Bounds from closed walks for the Hubbard model on the rectangular lattice at n = 1

Spin-½ electrons move on an infinite two-dimensional lattice. The bond vectors, in the lattice basis, are of two types:
  α (chains): (1,0), with t = 1
  β (between chains): (0,1), with t = 0.7
Each site has four bonds.

  H = −Σ_bonds t T_ij + Σ_sites U d_i,

with T_ij = Σ_σ (c†_iσ c_jσ + h.c.), n_i = n_i↑ + n_i↓ and d_i = n_i↑ n_i↓. Here U = 16. There is n = 1 electron per site, and e is the ground-state energy per site. What do closed walks prove about e and ⟨d⟩?

Bounds are rounded outwards (lower ones down, upper ones up). Gaps come from the printed bounds, as does the percentage after “at least”, which is rounded down.

The Langer–Mattis bound. The lattice is bipartite, so averaging over particle–hole conjugation makes every ⟨n_iσ⟩ = ½. Then b_iσ = (2n_i,−σ − 1)c_iσ has {b, b†} = 1 and ⟨{c, b†}⟩ = 0, so c and b obey Pauli's principle as two orbitals would. Since d = (c†b + b†c)/4 + n_σ/2, H is quadratic in them apart from U/4 per site, and a level ε of the hopping matrix gives the block [[ε, 2], [2, 0]] for each spin. Filling the negative levels gives
  e ≥ 4 − avg √(ε² + 16),
where avg is the mean over that matrix's spectrum. The Fermi sea in a staggered magnetic field ±Δ has ⟨d_i⟩ = ¼ − m_i², m_i being its staggered shift of ⟨n_i↑⟩. With |U|m² ≥ 2Δm − Δ²/|U|,
  e ≤ 4 + Δ²/16 − avg √(ε² + Δ²).

The band is ε = −2 cos k₁ − 1.4 cos k₂. Let w count the walks of j steps to each site, weighted by the product of their t. Then Σw², averaged over the start, is M_2j = avg ε^2j.
  From the origin, by j:
    1: 1 on (−1,0), (1,0); 0.7 on (0,−1), (0,1). Σw² = 2.98.
    2: 2.98 on (0,0); 1.4 on (−1,−1), (−1,1), (1,−1), (1,1); 1 on (−2,0), (2,0); 0.49 on (0,−2), (0,2). Σw² = 19.2006.
    3: 5.94 on (−1,0), (1,0); 5.229 on (0,−1), (0,1); 2.1 on (−2,−1), (−2,1), (2,−1), (2,1); 1.47 on (−1,−2), (−1,2), (1,−2), (1,2); 1 on (−3,0), (3,0); 0.343 on (0,−3), (0,3). Σw² = 153.77098.
    4: 19.2006 on (0,0); 12.516 on 4 sites; 9.88 on (−2,0), (2,0); 6.8404 on (0,−2), (0,2); 2.94 on 4 sites; 2.8 on 4 sites; 1.372 on 4 sites; 1 on (−4,0), (4,0); 0.2401 on (0,−4), (0,4). Σw² ≈ 1359.7.
    5: 46.603 on (−1,0), (1,0); 43.2607 on (0,−1), (0,1); 24.29 on 4 sites; 19.502 on 4 sites; 14.8 on (−3,0), (3,0); 7.70035 on (0,−3), (0,3); 4.9 on 4 sites; 3.5 on 4 sites; 3.43 on 4 sites; 1.2005 on 4 sites; 1 on (−5,0), (5,0); 0.16807 on (0,−5), (0,5). Σw² ≈ 12725.
Carried on to j = 6, this gives M_2 = 2.98, M_4 = 19.2006, M_6 = 153.77098, M_8 ≈ 1359.7, M_10 ≈ 12725 and M_12 ≈ 123560. Numbers marked ≈ are rounded from exact fractions, which the later steps use.

In x = ε², the square root has negative even derivatives and positive odd ones. So Gauss's quadrature overestimates its mean, and Radau's, with an extra node at x = 0, underestimates it.
  One Gauss node, at M_2: e ≥ 4 − √(2.98 + 16) ≥ −0.3567.
  One Radau node, at M_4/M_2 ≈ 6.4432 with weight M_2²/M_4 ≈ 0.46251, and Δ = 7.8: 4 + 3.8025 − (0.53749) × 7.8 − (0.46251)√(6.4432 + 60.84) gives e ≤ −0.1837.
More nodes are zeros of the orthogonal polynomials P_(j+1) = εP_j − a_j P_(j−1), with a_j = 2.98, 51601/14900, ≈2.9126, ≈2.9164, ≈2.9981, ≈2.8132. An equation with ≈ has rounded coefficients, and the nodes solve the exact one. Each sum is of weight × square root, and its bound is certified from unrounded values.
  Gauss, to M_6: x² − 9.3557x + 8.6795 ≈ 0 at 1.04428 and 8.31146; 0.73364 × 4.12847 + 0.26636 × 4.93067 ≈ 4.34214, so e ≥ −0.3422.
  Radau, to M_8, Δ = 7.8: x² − 12.272x + 27.471 ≈ 0 at 2.94532 and 9.32687; 0.36767 × 7.80000 + 0.45720 × 7.98657 + 0.17513 × 8.37657 ≈ 7.98627, so e ≤ −0.1837.
  Gauss, to M_10: x³ − 15.27x² + 55.52x − 26.022 ≈ 0 at 0.54846, 4.76528 and 9.95655; 0.57409 × 4.06798 + 0.30349 × 4.55689 + 0.12242 × 5.09476 ≈ 4.34206, so e ≥ −0.3421.
  Radau, to M_12, Δ = 7.8: x³ − 18.083x² + 90.044x − 103.3 ≈ 0 at 1.63630, 6.10325 and 10.34394; 0.27505 × 7.80000 + 0.41020 × 7.90420 + 0.22331 × 8.18189 + 0.09144 × 8.43706 ≈ 7.98628, so e ≤ −0.1837.
Walks of 16, 24 or 32 steps give −0.3421 ≤ e ≤ −0.1837, in <0.1 s. By Radau's rule the lower formula is at most −0.3420.

Anderson's bound instead spreads one cell of H − μN over equivalent terms of an operator h on the sites 01 02 10 11 12 21, numbered from 1, and takes its lowest level over all particle numbers. Sites are named by position, so 10 is the site at (1,0). The best weights, at μ = 8, round to
  h = −0.5 T_14 − 0.03 T_25 − 0.47 T_46 − 0.04 T_12 − 0.31 T_34 − 0.35 T_45 + 1.24 d_1 − 0.01 d_2 + 0.12 d_3 + 13.28 d_4 + 0.63 d_5 + 0.74 d_6 − 0.62 n_1 + 0.01 n_2 − 0.06 n_3 − 6.64 n_4 − 0.32 n_5 − 0.37 n_6.
With 0, 1, 2, … electrons the lowest levels are about 0.00, −6.75, −7.53, −7.92, −8.23, −8.295, −8.292, −8.285, −8.22, −7.92, −7.53, −6.75, 0.00. The proved minimum gives e ≥ −8.2946 + 8 = −0.2946. A separate certificate, not shown, has less rounded coefficients, and its own minimum over all particle numbers gives −0.2923.
Below, U varies, and the best bounds' gap is relative to |upper bound|.
U | Langer–Mattis | cluster | upper bound | gap
4 | −0.8456 | −0.9871 | −0.6289 | 34%
8 | −0.5802 | −0.5988 | −0.3540 | 64%
16 | −0.3421 | −0.2923 | −0.1837 | 59%
32 | −0.1819 | −0.1349 | −0.0928 | 45%
64 | −0.0926 | −0.0638 | −0.0464 | 38%
The cluster is better at U = 16, 32 and 64. At large U the two formulas tend to −5.96/|U| and −2.98/|U|.

At U = 16, a matrix-product state of bond dimension 120 on independent strips improves the upper bound to −0.2018, so at least 11% of the gap between the two 32-step bounds lies on the upper side. Thus −0.2923 ≤ e ≤ −0.2018. The lower bound comes from the separate certificate for the cluster. Since e is concave in U with slope ⟨d⟩, the chord to U = 32 gives ⟨d⟩ ≥ (−0.1349 + 0.2018)/16 ≥ 0.004, and that to U = 8 gives ⟨d⟩ ≤ (−0.2018 + 0.5802)/8 ≤ 0.048. Uncertified, the lower formula's slope is 0.018, and the best trial state has 0.012.